Checking a proposed bound for a compass model in a field on a tetrahedron

Each site has a spin ½ with Pauli matrices X, Y, Z, and a string is a product of these. A bound on the lowest eigenvalue E₀ is claimed by adding the numbered lines. Is the proof sound, and is the claim true?
  (a) H = −2Z₁Z₂ − Y₁Y₃ − X₁X₄ − 2X₂X₃ − 2Y₂Y₄ − Z₃Z₄ − Z₁ − Z₂ − Z₃ − 2Z₄
    (1) −Z₁ ≥ −1
    (2) −Z₂ ≥ −1
    (3) −2Z₁Z₂ − 2X₂X₃ − Y₁Y₃ ≥ −3, as these anticommute
    (4) −Z₃ ≥ −1
    (5) −X₁X₄ − 2Z₄ − 2Y₂Y₄ ≥ −3, as these anticommute
    (6) −Z₃Z₄ ≥ −1
    Claim: E₀ ≥ −10
  (b) H = −2X₁X₂ − 2Y₁Y₃ − Z₁Z₄ − 2Z₂Z₃ − Y₂Y₄ − X₃X₄ − Y₁ − Y₂ − Y₃ − Y₄
    (1) −Y₁ ≥ −1
    (2) −2X₁X₂ − Y₂ − 2Z₂Z₃ − 2Y₁Y₃ ≥ −√13, as these anticommute
    (3) −Y₃ ≥ −1
    (4) −X₃X₄ − Z₁Z₄ − Y₄ ≥ −√3, as these anticommute
    (5) −Y₂Y₄ ≥ −1
    Claim: E₀ ≥ −3 − √3 − √13

Proved bounds are rounded outwards (lower ones down, upper ones up). Percentages come from the rounded numbers as printed.

(a) Line by line:
(1) (−Z₁)² = 1, so the minimum is −1.
(2) (−Z₂)² = 1, so the minimum is −1.
(3) (−2Z₁Z₂ − 2X₂X₃ − Y₁Y₃)² = 9, so the minimum is −3.
(4) (−Z₃)² = 1, so the minimum is −1.
(5) (−X₁X₄ − 2Z₄ − 2Y₂Y₄)² = 9, so the minimum is −3.
(6) (−Z₃Z₄)² = 1, so the minimum is −1.
The left sides add up to H. So the proof is sound, and E₀ ≥ −10.

For an upper bound, start from the state with Z₁ = Z₂ = Z₃ = Z₄ = 1. With c = cos θ and s = sin θ, U = exp(iθG/2) has U†PU = cP + i·sPG if P anticommutes with G. Apply U in turn for
  G = X₂Y₃, c₁ = 12/13, s₁ = −5/13
  G = Y₂X₄, c₂ = 24/25, s₂ = 7/25
  G = X₁Y₄, c₃ = 40/41, s₃ = −9/41
  G = Y₁X₃, c₄ = 40/41, s₄ = 9/41
Only products of the fixed strings have nonzero means in the starting state, so ⟨Z₁Z₂⟩ = ⟨Z₃Z₄⟩ = c₁c₂c₃c₄ = 18432/21853, ⟨Y₁Y₃⟩ = s₁s₂s₃c₄ + c₁s₄ = 4932/21853, ⟨X₁X₄⟩ = −c₂s₃c₄ = 1728/8405, ⟨X₂X₃⟩ = −s₁c₂ = 24/65, ⟨Y₂Y₄⟩ = s₂ = 7/25, ⟨Z₁⟩ = c₃c₄ = 1600/1681, ⟨Z₂⟩ = c₁c₂ = 288/325, ⟨Z₃⟩ = c₁c₄ − s₁s₂s₃s₄ = 97833/109265, ⟨Z₄⟩ = c₂c₃ = 192/205. This gives ⟨H⟩ = −2·(18432/21853) − 4932/21853 − 1728/8405 − 2·(24/65) − 2·(7/25) − 18432/21853 − 1600/1681 − 288/325 − 97833/109265 − 2·(192/205) ≤ −8.8666.

Hence −10 ≤ E₀ ≤ −8.8666, a gap of 13% of the trial energy's depth below the spectrum's mean (at 0). Numerically (uncertified) E₀ ≈ −8.8928, so the lower bound has 98% of the slack.

(b) Line by line:
(1) (−Y₁)² = 1, so the minimum is −1.
(2) Y₂ and Y₁Y₃ commute, and leave the cross term 2(−Y₂)(−2Y₁Y₃) = 4Y₁Y₂Y₃. The square is 13 + 4Y₁Y₂Y₃, so the minimum is −√17, not −√13.
(3) (−Y₃)² = 1, so the minimum is −1.
(4) (−X₃X₄ − Z₁Z₄ − Y₄)² = 3, so the minimum is −√3.
(5) (−Y₂Y₄)² = 1, so the minimum is −1.
The left sides add up to H. With line (2) corrected, the argument proves only E₀ ≥ −1 − √17 − 1 − √3 − 1 = −3 − √3 − √17 ≥ −8.8552, against the claimed −3 − √3 − √13 ≈ −8.3376.

For an upper bound, start from the state with Y₁ = Y₂ = Y₃ = Y₄ = 1. Apply U in turn for
  G = X₂Z₃, c₁ = 12/13, s₁ = −5/13
  G = X₁Z₂, c₂ = 12/13, s₂ = 5/13
  G = Z₃X₄, c₃ = 40/41, s₃ = 9/41
  G = X₁Z₄, c₄ = 40/41, s₄ = −9/41
Then ⟨X₁X₂⟩ = c₁s₂ = 60/169, ⟨Y₁Y₃⟩ = ⟨Y₂Y₄⟩ = c₁c₂c₃c₄ = 230400/284089, ⟨Z₁Z₄⟩ = −s₁s₂s₃c₄ − c₂s₄ = 66564/284089, ⟨Z₂Z₃⟩ = −s₁ = 5/13, ⟨X₃X₄⟩ = c₁s₃c₄ = 4320/21853, ⟨Y₁⟩ = c₂c₄ − s₁s₂s₃s₄ = 253815/284089, ⟨Y₂⟩ = c₁c₂ = 144/169, ⟨Y₃⟩ = c₁c₃ = 480/533, ⟨Y₄⟩ = c₃c₄ = 1600/1681. This gives ⟨H⟩ = −2·(60/169) − 2·(230400/284089) − 66564/284089 − 2·(5/13) − 230400/284089 − 4320/21853 − 253815/284089 − 144/169 − 480/533 − 1600/1681 ≤ −7.9422. That does not contradict the claim.

On any set of mutually anticommuting strings P, Σ⟨P⟩² ≤ 1, because the operator Σ⟨P⟩P has the mean Σ⟨P⟩² and squares to that same number. These inequalities can be added with weights. The weighted sets
  2 × {X₁X₂, Z₂Z₃, Y₂}
  4 × {X₁X₂, Y₁Y₃, Z₂Z₃}
  2 × {Z₂Z₃, X₃X₄, Y₃}
  2 × {X₁X₂, Z₁Z₄, Y₁}
  2 × {Z₁Z₄, X₃X₄, Y₄}
  1 × {X₁X₂, Z₂Z₃, Y₂Y₄}
  1 × {Z₁Z₄, Y₂Y₄, X₃X₄}
add up to 9⟨X₁X₂⟩² + 4⟨Y₁Y₃⟩² + 5⟨Z₁Z₄⟩² + 9⟨Z₂Z₃⟩² + 2⟨Y₂Y₄⟩² + 5⟨X₃X₄⟩² + 2⟨Y₁⟩² + 2⟨Y₂⟩² + 2⟨Y₃⟩² + 2⟨Y₄⟩² ≤ 14. By Cauchy–Schwarz, with each squared coupling divided by its coefficient in that sum,
  ⟨H⟩² ≤ 14·(4/9 + 4/4 + 1/5 + 4/9 + 1/2 + 1/5 + 1/2 + 1/2 + 1/2 + 1/2) = 3017/45,
so E₀ ≥ −8.1881. The claim is true, though its proof was not sound.

Hence −8.1881 ≤ E₀ ≤ −7.9422, a gap of 3.1% of the trial energy's depth below the spectrum's mean (at 0). Numerically E₀ ≈ −7.9769, so the lower bound has 86% of the slack.